A ground-state mean from energy bounds: the transverse-field Ising model on an infinite chain of period two

Each site has a spin ½ with Pauli matrices X, Y, Z, and a string is a product of these. H is the sum of h over all shifts of the site numbers by multiples of 2. Its ground-state energy is e₀ for each copy of h. Enclose ⟨O⟩ in any ground state that those shifts leave unchanged, for
  (a) h = −2Z₁Z₂ − 2Z₂Z₃ − 5X₁ − 5X₂
    O = Z₁Z₂ + Z₂Z₃
  (b) h = Z₁Z₂ + Z₂Z₃ − 2X₁ − 2X₂
    O = −Z₁Z₂ − Z₂Z₃
  (c) h = Z₁Z₂ + Z₂Z₃ − 2X₁ − 2X₂
    O = X₁
  (d) h = −4Z₁Z₂ − 4Z₂Z₃ − X₁ − X₂
    O = Z₁Z₂ + Z₂Z₃

Bounds are rounded outwards (lower ones down, upper ones up). Percentages come from the rounded numbers as printed.

(a) For an upper bound, start from the state with X₁ = X₂ = 1, repeated every two sites. With c = cos θ and s = sin θ, U = exp(iθG/2) has U†PU = cP + i·sPG if P anticommutes with G. Apply U, with all its repeats, in turn for
  G = Z₁Y₂, c₁ = 40/41, s₁ = 9/41
  G = Y₂Z₃, c₂ = 40/41, s₂ = 9/41
Only products of the fixed strings have nonzero means in the starting state, so ⟨Z₁Z₂⟩ = s₁c₂ = 360/1681, ⟨Z₂Z₃⟩ = c₁s₂ = 360/1681, ⟨X₁⟩ = ⟨X₂⟩ = c₁c₂ = 1600/1681. This gives ⟨h⟩ = −2·(360/1681) − 2·(360/1681) − 5·(1600/1681) − 5·(1600/1681) ≤ −10.3747.

From here on, consider only states that H's shifts leave unchanged, so that a string and its shifts have the same mean. If K = h + λO has ⟨K⟩ ≥ L in every such state, then in a ground state λ⟨O⟩ is at least L minus the trial energy.

For λ = 3/2, K = −(1/2)Z₁Z₂ − (1/2)Z₂Z₃ − 5X₁ − 5X₂. On any set of mutually anticommuting strings P, Σ⟨P⟩² ≤ 1, because the operator Σ⟨P⟩P has the mean Σ⟨P⟩² and squares to that same number. These inequalities can be added with weights. The weighted sets
  1 × {Z₁Z₂, X₁}
  1 × {Z₂Z₃, X₂}
add up to ⟨Z₁Z₂⟩² + ⟨Z₂Z₃⟩² + ⟨X₁⟩² + ⟨X₂⟩² ≤ 2. By Cauchy–Schwarz, with each squared coupling divided by its coefficient in that sum,
  ⟨K⟩² ≤ 2·((1/4)/1 + (1/4)/1 + 25 + 25) = 101,
so ⟨O⟩ ≥ (−√101 + 10.3747)/(3/2) ≥ 0.216.

For λ = −2, K = −4Z₁Z₂ − 4Z₂Z₃ − 5X₁ − 5X₂. The weighted sets
  1 × {Z₁Z₂, X₁}
  1 × {Z₂Z₃, X₂}
add up to ⟨Z₁Z₂⟩² + ⟨Z₂Z₃⟩² + ⟨X₁⟩² + ⟨X₂⟩² ≤ 2. By Cauchy–Schwarz,
  ⟨K⟩² ≤ 2·(16 + 16 + 25 + 25) = 164,
so ⟨O⟩ ≤ (√164 − 10.3747)/2 ≤ 1.216.

Hence 0.216 ≤ ⟨O⟩ ≤ 1.216, which is 25% of [−2, 2]. Numerically (uncertified, on a ring of 12 sites) ⟨O⟩ ≈ 0.409.

(b) For an upper bound, start from the state with X₁ = X₂ = 1, repeated every two sites. Apply U, with all its repeats, in turn for
  G = Z₁Y₂, c₁ = 40/41, s₁ = −9/41
  G = Y₂Z₃, c₂ = 40/41, s₂ = −9/41
Then ⟨Z₁Z₂⟩ = s₁c₂ = −360/1681, ⟨Z₂Z₃⟩ = c₁s₂ = −360/1681, ⟨X₁⟩ = ⟨X₂⟩ = c₁c₂ = 1600/1681. This gives ⟨h⟩ = −360/1681 − 360/1681 − 2·(1600/1681) − 2·(1600/1681) = −7120/1681 ≤ −4.2355.

For λ = 1, K = −2X₁ − 2X₂. The weighted sets
  1 × {X₁}
  1 × {X₂}
add up to ⟨X₁⟩² + ⟨X₂⟩² ≤ 2. By Cauchy–Schwarz,
  ⟨K⟩² ≤ 2·(4 + 4) = 16,
so ⟨O⟩ ≥ (−√16 + 4.2355) ≥ 0.235.

For λ = −1, K = 2Z₁Z₂ + 2Z₂Z₃ − 2X₁ − 2X₂. The weighted sets
  1 × {Z₁Z₂, X₁}
  1 × {Z₂Z₃, X₂}
add up to ⟨Z₁Z₂⟩² + ⟨Z₂Z₃⟩² + ⟨X₁⟩² + ⟨X₂⟩² ≤ 2. By Cauchy–Schwarz,
  ⟨K⟩² ≤ 2·(4 + 4 + 4 + 4) = 32,
so ⟨O⟩ ≤ (√32 − 4.2355) ≤ 1.422.

Hence 0.235 ≤ ⟨O⟩ ≤ 1.422, which is 30% of [−2, 2]. Numerically ⟨O⟩ ≈ 0.517.

(c) For an upper bound, start from the state with X₁ = X₂ = 1, repeated every two sites. Apply U, with all its repeats, in turn for
  G = Z₁Y₂, c₁ = 40/41, s₁ = −9/41
  G = Y₂Z₃, c₂ = 40/41, s₂ = −9/41
Then ⟨Z₁Z₂⟩ = s₁c₂ = −360/1681, ⟨Z₂Z₃⟩ = c₁s₂ = −360/1681, ⟨X₁⟩ = ⟨X₂⟩ = c₁c₂ = 1600/1681. This gives ⟨h⟩ = −360/1681 − 360/1681 − 2·(1600/1681) − 2·(1600/1681) = −7120/1681 ≤ −4.2355.

For λ = 2, K = Z₁Z₂ + Z₂Z₃ − 2X₂. The weighted sets
  1 × {Z₁Z₂, X₂}
  1 × {Z₂Z₃, X₂}
add up to ⟨Z₁Z₂⟩² + ⟨Z₂Z₃⟩² + 2⟨X₂⟩² ≤ 2. By Cauchy–Schwarz,
  ⟨K⟩² ≤ 2·(1 + 1 + 4/2) = 8,
so ⟨O⟩ ≥ (−√8 + 4.2355)/2 ≥ 0.703.

From above we keep the trivial ⟨O⟩ ≤ 1.

Hence 0.703 ≤ ⟨O⟩ ≤ 1.000, which is 15% of [−1, 1]. Numerically ⟨O⟩ ≈ 0.934.

(d) For an upper bound, take the uniform mixture with Z₁Z₂ = Z₂Z₃ = 1, repeated every two sites. Only products of the fixed strings have nonzero means, so ⟨X₁⟩ = ⟨X₂⟩ = 0. This gives ⟨h⟩ = −4 − 4 = −8.

For λ = 2, K = −2Z₁Z₂ − 2Z₂Z₃ − X₁ − X₂. The weighted sets
  1 × {Z₁Z₂, X₁}
  1 × {Z₂Z₃, X₂}
add up to ⟨Z₁Z₂⟩² + ⟨Z₂Z₃⟩² + ⟨X₁⟩² + ⟨X₂⟩² ≤ 2. By Cauchy–Schwarz,
  ⟨K⟩² ≤ 2·(4 + 4 + 1 + 1) = 20,
so ⟨O⟩ ≥ (−√20 + 8)/2 ≥ 1.763.

From above we keep the trivial ⟨O⟩ ≤ 2.

Hence 1.763 ≤ ⟨O⟩ ≤ 2.000, which is 5.9% of [−2, 2]. Numerically ⟨O⟩ ≈ 1.968.